Closed-walk bounds for the Kitaev model on a modulated honeycomb lattice, K = (2, 3, 1, 2)

Spins 1/2, with their three Pauli matrices Γ, sit on an infinite honeycomb lattice with a periodic pattern of couplings. Its 2D cell has eight sites (A, B1 to B3, C1 to C3, D), and C2(1,−1) is C2 shifted by (1,−1) cells. Each cell's twelve bonds form four symmetry classes:
class 1, K₁ = 2: A–B1, A–B2, A–B3 (making three-arm stars)
class 2, K₂ = 3: B1–C1, B2–C2(1,−1), B3–C3 (making dimers)
class 3, K₃ = 1: C1–D(0,−1), C2–D, C3–D (making three-arm stars)
class 4, K₄ = 2: B1–C2, B2–C3(0,−1), B3–C1(1,0) (making dimers)
A site uses a different Γ for each of its bonds in H = Σ K ΓᵢΓⱼ. Bound the ground-state energy per site, e, without assuming a flux sector.

Bounds are rounded outwards (lower ones down, upper ones up), and any percentage after “over” down. Gaps come from the printed bounds.

Kitaev's mapping turns H into free Majorana fermions with conserved bond signs uᵢⱼ = −uⱼᵢ = ±1. For the best signs, e = −⟨|ε|⟩/2, averaged over the eigenvalues ε of Mᵢⱼ = iKuᵢⱼ. Row sums show |ε| ≤ 7. The moments μₙ = ⟨εⁿ⟩ count closed walks, and odd loops cancel against their reverses. Let w₁, w₂, w₃, w₄, w₅, w₆ be the mean product of iu around these loops, from −1 (π flux) to 1:
w₁: B1–C1–B3(−1,0)–C3(−1,0)–B2(−1,1)–C2, one hexagon a cell
w₂: A–B1–C2–D–C3–B3, three hexagons a cell
w₃: A–B1–C1–B3(−1,0)–C3(−1,0)–B2(−1,1)–C2–D–C3–B3, three decagons a cell
w₄: A–B1–C2–D–C3–B2(0,1)–C2(1,0)–B1(1,0)–C1(1,0)–B3, three decagons a cell
w₅: A–B1–C2–D–C1(0,1)–B1(0,1)–A(0,1)–B2(0,1)–C3–B3, three decagons a cell
w₆: A–B2–C3(0,−1)–D(0,−1)–C1–B1–C2–D–C3–B3, three decagons a cell
With ΣK² = 12 at A, 17 at B1, 14 at C1 and 3 at D,
  μ₂ = 27/2
  μ₄ = 633/2
  μ₆ = 17025/2 + 324w₁ + 108w₂
  μ₈ = 489729/2 + 23328w₁ + 7776w₂
  μ₁₀ = 14672937/2 + 1156680w₁ + 401040w₂ + 9720w₃ + 4320w₄ + 4320w₅ + 1080w₆

Cauchy–Schwarz gives e ≥ −√μ₂/2 ≥ −1.8372. An even polynomial that touches t = |ε| from above at 5/2 and 11/2 uses more:
  940775 + 242124t² − 5552t⁴ + 64t⁶ − 901120t = (2t − 5)²(2t − 11)²(311 + 64t + 4t²) ≥ 0.
Averaging gives 901120⟨|ε|⟩ ≤ 2997041 + 20736w₁ + 6912w₂, which is at most 3024689, at w₁ = 1 and w₂ = 1. So e ≥ −3024689/1802240 > −1.6783.

For a trial sector, take u = 1 along each bond as listed, but −1 on B2–C2(1,−1) and B3–C1(1,0), repeated in every cell. Then w₁ = 1, w₂ = 1, w₃ = 1, w₄ = 1, w₅ = 1 and w₆ = 1, and this sector has μ₄ = 633/2 and μ₆ = 17889/2. Hölder's inequality gives e ≤ −√(μ₂³/μ₄)/2 ≤ −1.3940, and polynomials under |ε| of degree 8, 12, 16 and 60 give −1.5430, −1.5706, −1.5852 and −1.6195. An uncertified band sum is −1.6202.

Any even polynomial above |ε| on [0, 7] bounds e from below once every loop is given its worst flux. A linear program picks one of each degree, and Sturm's theorem checks it. The last two columns describe the uncertified optimum, and like the gap they use the loop relations.
degree | loop types | e ≥ | with loop relations | relative gap to −1.6195 | touches at t | w₁, w₂, w₃, w₄
2 | 0 | −1.8372 | −1.8372 | 13% | 3.7 | –
4 | 0 | −1.7457 | −1.7457 | 7.8% | 3.1, 7.0 | –
6 | 2 | −1.6768 | −1.6768 | 3.5% | 2.3, 5.4 | 1, 1
8 | 2 | −1.6648 | −1.6648 | 2.8% | 2.1, 5.1, 7.0 | 1, 1
10 | 6 | −1.6435 | −1.6435 | 1.5% | 1.5, 3.9, 5.8 | 1, 1, 1, 1
12 | 10 | −1.6383 | −1.6373 | 1.1% | 1.4, 3.7, 5.7, 7.0 | 1, 1, 1, 1
14 | 30 | −1.6307 | −1.6284 | 0.55% | 1.1, 3.3, 5.1, 6.0 | 1, 1, 1, 1
16 | 58 | −1.6300 | −1.6264 | 0.43% | 1.0, 3.2, 4.9, 5.9, 7.0 | 1, 1, 1, 1
18 | 188 | −1.6294 | −1.6232 | 0.23% | 0.9, 2.9, 4.2, 5.5, 6.1 | 1, 1, 1, 1
Loops of types 1 and 2 merge into one of type 4, whose sign is their product. That relation requires w₁ + w₂ − w₄ ≤ 1. Without the relations, the optimum at degree 14 has w₁ = 1, w₂ = 1 and w₄ = −1, which makes the left side 3.

The best lower bound is the table's entry for degree 18 with loop relations, from a separate polynomial that isn't printed. So −1.6232 ≤ e ≤ −1.6195. At degree 18 with the loop relations, w₁ ≤ 0.73 would force e ≥ −1.6193, so over 86% of those hexagons have zero flux; and w₂ ≤ 0.77 would force e ≥ −1.6194, so over 88% of those hexagons have zero flux; and w₃ ≤ 0.73 would force e ≥ −1.6194, so over 86% of those decagons have zero flux. Only w₁, w₂ and w₃ were tested in this way.